Choosing moments to bound the energy of a seven-site cluster with nine bonds in the attractive Hubbard model

The seven sites have one orbital each, and the nine bonds are 1–2–3–4–5, 1–5, 1–6, 1–7, 2–6 and 3–6. The Hamiltonian is H = −t Σ hᵢⱼ + U Σ nᵢ↑nᵢ↓, where hᵢⱼ = Σσ (c†ᵢσ cⱼσ + h.c.) hops along a bond. Here t = 1 and U = −4, so energies are in units of t.

E₀ is the lowest energy of this finite lattice model with nine electrons. Which of nine families of constraints raise a lower bound on it most cheaply?

Bounds are rounded outwards (lower ones down, upper ones up), and in the table of candidates, shares between 1.5% and 2% are rounded down. Unless stated otherwise, gaps and percentages come from the printed numbers.

The one-electron levels are −2.866, −1 (twice), 0.211, 1, 1.655 and 2, so nine free electrons leave an open shell, with one in the orbital at 1, at a total of −8.31. With the interaction, the best determinant found gives E₀ ≤ −20.54459, and a Lanczos vector of spin 1/2 over 735 determinants gives E₀ ≤ −21.12109. Their difference, 0.57650, serves as the correlation energy.

A ground state chosen with total Sᶻ = ½ makes the matrix ⟨A†B⟩ positive semidefinite for A, B in any list of operators, and has ⟨A†(Σnᵢ − 9)⟩ = ⟨A†(Sᶻ − ½)⟩ = 0, so the least ⟨H⟩ under these conditions is a lower bound. The first list has 1, cᵢσ, nᵢ, nᵢ↑nᵢ↓, cᵢ↑cᵢ↓, the spins Sᵢ and their adjoints. Averaging over the symmetry (2↔6) leaves 223 unknown moments, and the bound is −24.31089, which up to rounding is the free value plus U for four pairs. No state has the optimal moments found. They make site 1 empty, single and double with probabilities p₀ = 0.468, p₁ = 0.000 and p₂ = 0.532, for which Cauchy–Schwarz limits √(⟨h₁₂⟩² + ⟨h₁₅⟩² + ⟨h₁₆⟩² + ⟨h₁₇⟩²) to √(8p₁)(√p₀ + √p₂) = 0.00, yet they have √(0.795² + 1.176² + 0.795² + 0.946²) = 1.88.

At site 2 the equations of motion are
  [c₂↑, H] = −c₁↑ − c₃↑ − c₆↑ − 4n₂↓c₂↑,
  [n₂↓c₂↑, H] = −4n₂↓c₂↑ − (n₂↓c₁↑ − S⁻₂c₁↓ + c†₁↓c₂↑c₂↓) − (n₂↓c₃↑ − S⁻₂c₃↓ + c†₃↓c₂↑c₂↓) − (n₂↓c₆↑ − S⁻₂c₆↓ + c†₆↓c₂↑c₂↓).
They suggest some of these nine candidates, each taken together with adjoints, spin-rotated images and i ↔ j:
- Hubbard operators: nᵢ↓cᵢ↑ on the 7 sites
- bond hops: c†ᵢσ cⱼσ′ on the 9 bonds
- spin-dressed electrons: Sᶻᵢcⱼ↑ + S⁻ᵢcⱼ↓ on the 9 bonds
- pair-dressed holes: c†ⱼ↓cᵢ↑cᵢ↓ on the 9 bonds
- spin-3/2 operators: S⁺ᵢcⱼ↓ on the 9 bonds
- spin twists: Sᵢ×Sⱼ on the 9 bonds
- distant pair dressings: c†ₖ↓cᵢ↑cᵢ↓ on the 10 pairs i, k two bonds apart
- distant pairs: cᵢσ cₖσ′ on the 10 pairs i, k two bonds apart
- three-site density matrices: ρ ⪰ 0 on the 13 connected triples

Each round tries every candidate left. The table gives the share of the remaining gap that it closes, and in brackets the moments that it adds. Of those that close at least 2% and a third of the round's largest share, the best per added moment is kept. A row ends when its family is kept. We stop after six rounds. Figures for sets whose bounds aren't printed use unrounded values.

candidate | round 1 | round 2 | round 3 | round 4 | round 5 | round 6
Hubbard operators | 71% (94)
bond hops | 71% (459) | 26% (433) | 22% (383)
spin-dressed electrons | 40% (331) | 22% (399) | 30% (606) | 29% (533)
pair-dressed holes | 0% (274) | 25% (362)
spin-3/2 operators | 4% (478) | 7% (552) | 5% (745) | 10% (647) | 26% (715) | 17% (605)
spin twists | 0% (75) | 0% (75) | 0.4% (75) | 3% (231) | 1.8% (160) | 1.8% (104)
distant pair dressings | 0% (319) | 5% (415) | 9% (715) | 13% (627) | 16% (792) | 16% (764)
distant pairs | 0% (249) | 0% (221) | 0.1% (173) | 1% (80) | 1% (80) | 1% (80)
three-site density matrices | 70% (1429) | 54% (1347) | 55% (1165) | 46% (1011) | 38% (831)

round | added | moments | largest block | seconds for the kept set | E₀ ≥ | gap/correlation energy
1 | Hubbard operators | 317 | 17 | 0.09 | −22.03421 | 158%
2 | pair-dressed holes | 679 | 25 | 0.2 | −21.80958 | 119%
3 | bond hops | 1062 | 43 | 0.7 | −21.65747 | 93%
4 | spin-dressed electrons | 1595 | 43 | 1.9 | −21.50269 | 66%
5 | three-site density matrices | 2426 | 43 | 6.0 | −21.35958 | 41%
6 | spin-3/2 operators | 3031 | 51 | 12 | −21.31877 | 34%

The pair-dressed holes work together with the Hubbard operators: they raise the bound by under 0.001 in round 1, but by 0.22463 in round 2. Once the Hubbard operators are in, the gain from bond hops falls from 2.255 to 0.234. Leaving one family out of the final set multiplies its gap by 1.75 (Hubbard operators), 1.47 (pair-dressed holes), 1.01 (bond hops), 1.26 (spin-dressed electrons), 1.44 (three-site density matrices) and 1.21 (spin-3/2 operators).

Here are some uncertified moments of the optima found, beside the symmetry-averaged trial state's. Spin correlations are left out where the energy needn't fix them yet.

moment | round 1 | round 2 | round 6 | trial state
⟨n₁⟩ | 1.042 | 1.095 | 1.035 | 1.019
⟨n₂⟩ | 1.130 | 1.064 | 1.031 | 0.659
⟨n₃⟩ | 1.122 | 1.192 | 1.203 | 1.397
⟨n₄⟩ | 1.361 | 1.391 | 1.429 | 1.743
⟨n₅⟩ | 1.408 | 1.411 | 1.435 | 1.648
⟨n₁↑n₁↓⟩ | 0.362 | 0.388 | 0.356 | 0.335
⟨n₂↑n₂↓⟩ | 0.468 | 0.423 | 0.374 | 0.192
⟨n₃↑n₃↓⟩ | 0.422 | 0.463 | 0.459 | 0.533
⟨n₄↑n₄↓⟩ | 0.560 | 0.577 | 0.595 | 0.749
⟨n₅↑n₅↓⟩ | 0.601 | 0.597 | 0.601 | 0.706
⟨h₁₂⟩ | 0.742 | 0.708 | 0.745 | 0.836
⟨h₁₅⟩ | 0.893 | 0.863 | 0.915 | 0.836
⟨h₁₇⟩ | 0.741 | 0.734 | 0.662 | 0.623
⟨h₂₃⟩ | 0.765 | 0.729 | 0.726 | 0.741
⟨h₂₆⟩ | 0.584 | 0.709 | 0.618 | 1.072
⟨S₁·S₂⟩ | – | – | −0.031 | −0.046
⟨S₁·S₅⟩ | – | – | −0.047 | −0.038
⟨S₁·S₇⟩ | – | – | −0.033 | −0.029
⟨S₂·S₃⟩ | – | – | −0.029 | −0.035

The mean occupations per one-electron orbital, each rounded on its own, are:

level | round 1 | round 2 | round 6 | trial state
−2.866 | 1.968 | 1.969 | 1.927 | 1.909
−1.000 | 1.908 | 1.905 | 1.883 | 1.924
0.211 | 1.732 | 1.735 | 1.812 | 1.910
1.000 | 0.838 | 0.710 | 0.722 | 0.123
1.655 | 0.438 | 0.492 | 0.527 | 1.013
2.000 | 0.209 | 0.285 | 0.247 | 0.197

With the multipliers checked in interval arithmetic, the families kept give −21.31877 ≤ E₀ ≤ −21.12109. For other values of U, here is the bracket with the first list and Hubbard operators, and the share of it that one more family closes.

U | −8 | −2 | 1 | 2 | 4 | 8 | 16
E₀ ≤ | −36.065 | −14.358 | −5.551 | −2.948 | 1.874 | 10.645 | 27.132
E₀ ≥ | −37.277 | −14.727 | −5.617 | −3.169 | 1.282 | 9.568 | 25.725
bond hops | 16% | 47% | 34% | 36% | 36% | 28% | 24%
spin-dressed electrons | 19% | 39% | 78% | 76% | 74% | 72% | 71%
pair-dressed holes | 24% | 36% | 35% | 27% | 14% | 7% | 3%
spin-3/2 operators | 7% | 9% | 8% | 4% | 2% | 1% | 1%
spin twists | 0% | 0% | 0% | 0% | 0% | 0% | 0%
distant pair dressings | 6% | 9% | 7% | 5% | 2% | 1% | 0.3%
distant pairs | 0% | 0% | 0% | 0% | 0% | 0% | 0%
three-site density matrices | 61% | 62% | 60% | 60% | 60% | 64% | 70%